Sums of squares for the gap of a qubit chain with a matrix-product ground state

On an infinite chain with the states |0⟩, |1⟩, Ω has amplitudes ⋯A(s₁)A(s₂)⋯, where
A(0) = [[1,1], [−2,−1]]
A(1) = [[2,1], [−1,−1]]
In H = Σhᵢ, each h projects 3 adjacent sites on the kernel of their density matrix in Ω. Bound the bulk gap Δ.

All bounds are rounded outwards (lower ones down, upper ones up). The percentage after “at least” comes from the printed bounds, and is rounded down.

The entries of A(s₁)A(s₂)A(s₃) give the 3-site states that occur in Ω:
(1,1): −|000⟩ − 2|001⟩ + |010⟩ + 2|011⟩ − 2|100⟩ − |101⟩ + |110⟩ + 5|111⟩
(1,2): −|000⟩ − |001⟩ + |010⟩ + |011⟩ − |100⟩ − |101⟩ + 2|110⟩ + 2|111⟩
(2,1): 2|000⟩ + |001⟩ − |010⟩ − 5|011⟩ + |100⟩ + 2|101⟩ − |110⟩ − 2|111⟩
(2,2): |000⟩ + |001⟩ − 2|010⟩ − 2|011⟩ + |100⟩ + |101⟩ − |110⟩ − |111⟩
They span 4 of 8 dimensions. Products of length 2 span all 2×2 matrices and 3 sites have exactly 4 zero-energy states. So on any longer stretch those differ only by their end indices, and Ω is the infinite chain's only one. The range of h, split into the parts P that it does not mix, is the orthogonal complement, spanned by these orthogonal vectors (squared norms in brackets):
P₁: φ₁ = |000⟩ − |101⟩ (2); φ₂ = 3|000⟩ + 2|011⟩ + 3|101⟩ + 2|110⟩ (26)
P₂: φ₃ = |001⟩ − |100⟩ (2); φ₄ = 3|001⟩ + 2|010⟩ + 3|100⟩ + 2|111⟩ (26)

The transfer map E(X) = ΣA(s)XA(s)ᵀ is [[5,3,3,2], [−4,−3,−3,−2], [−4,−3,−3,−2], [5,3,3,2]] on X₁₁,X₁₂,X₂₁,X₂₂. From (x + 2)x²(x − 3) = 0 its top eigenvalue is λ = 3, with left eigenvector L = [[7,3], [3,2]] and right R = [[3,−2], [−2,3]]. The next in modulus is −2, so the correlation length is 2.47.

Upper bound. Superpose, with phases zˣ = e^(ikx), the states in which site x has B in place of A, where B(0) = e₁₁ + e₂₁, B(1) = −2e₂₁ in matrix units eᵢⱼ. A term of H feels only the copies with B under it, and each φ contributes:
φ | N = ⟨φ|BAA + zABA + z²AAB⟩ | tr(N†LNR)/‖φ‖²
φ₁ | (−1−4z+z²)e₁₁ − ze₁₂ + (1+z−z²)e₂₁ − ze₂₂ | 193/2 − 9 cos 2k
φ₂ | (3+12z−z²)e₁₁ + (2+7z)e₁₂ + (−3−9z−z²)e₂₁ + (−2−7z)e₂₂ | 1005/26 + (40/13) cos k − (25/13) cos 2k
φ₃ | (1+z−z²)e₁₁ − ze₁₂ + (−1−4z+z²)e₂₁ − ze₂₂ | 34 − 9 cos 2k
φ₄ | (3+9z+z²)e₁₁ + (2+7z)e₁₂ + (−3−12z+z²)e₂₁ + (−2−7z)e₂₂ | 240/13 + (140/13) cos k + (25/13) cos 2k
The sum 2439/13 + (180/13) cos k − 18 cos 2k, over λ³tr(LR) = 405, is the energy per site: 5/13 at k = π. Less their component −2/3 along Ω, copies 0,1,2,3 sites apart overlap by 49/45, −89/135, 35/81, −70/243, and the Fourier sum of all overlaps is the squared norm per site, 5. So Δ ≤ 1/13. The single mode Σₓe^(ikx)(Oₓ − ⟨O⟩)Ω with O = |0⟩⟨1| and k = π gives 83/559. Optimizing B on 1, 2, 3, 4, 5, 6 sites (4, 8, 16, 32, 64, 128 parameters, 0.06 s) gives Δ ≤ 1/13, 1/13, 1/13, 1/13, 1/13, 1/13 at k = π.

A short certificate, checked exactly, is M = (1/2){h₁,h₂} + (1/2){h₂,h₃} + {h₁,h₃} + (3/13)h₁ + (6/13)h₂ + (3/13)h₃ ≥ 0, with h² = h. The anticommutators have total weight 1 at each distance up to 2, as in H², and farther terms commute and have products ≥ 0. So the translates of M add up to at most H² − (1/13)H, and Δ ≥ 1/13.

Lower bounds. Let εₘ be the least nonzero level of m consecutive terms with open ends. Terms more than 2 apart commute, so their products are ≥ 0, and ‖h‖ ≤ 1. Squaring the block and adding its translates, as Knabe did, then gives Δ ≥ (mεₘ − 2²)/(m − 2), which no length below makes positive. More flexibly, a semidefinite program makes Σᵢⱼhᵢhⱼ/(m − |i − j|) − γΣhᵢ/m + Y⊗1 − 1⊗Y ≥ 0 on the block, where Y acts on the excited states of m − 1 terms, within each class of strings that they connect. Over all translates Y cancels and only distant products are missing, so H² ≥ γH and Δ ≥ γ.
m | largest matrix | εₘ ≥ | unknowns in Y | γ | seconds
3 | 16 | 0.3472 | 42 | 0.0769230 | 0.02
4 | 32 | 0.2532 | – | not run | <0.01
5 | 64 | 0.2005 | – | not run | <0.01
6 | 128 | 0.1683 | – | not run | 0.01
7 | 256 | 0.1471 | – | not run | 0.06
8 | 512 | 0.1325 | – | not run | 0.3

What mattered at m = 3. Each version of that inequality is limited by a worst block state (uncertified), whose products at distance 0, 1, … add up to about the best γ, in units of its energy. With Y = 0 it has 25, 50, 25% of its energy on successive terms (averaged over degenerate states), whereas Y forces equal shares.
version | % of its energy in the leading parts of h | products by distance | γ
Y = 0 | P₁: 64, P₂: 36 | 1.0000, −0.9791, ≈0 | 0.0209
full | P₁: 78, P₂: 22 | 1.0000, −0.9231, ≈0 | 0.0769230
The best trial state puts 78, 22% of its energy in P₁, P₂.

So Δ = 1/13 exactly. The level ε₈ exceeds Δ by at least 72%. A ring of 14 sites has gap 0.0769 (uncertified), but these bounds are for the infinite chain.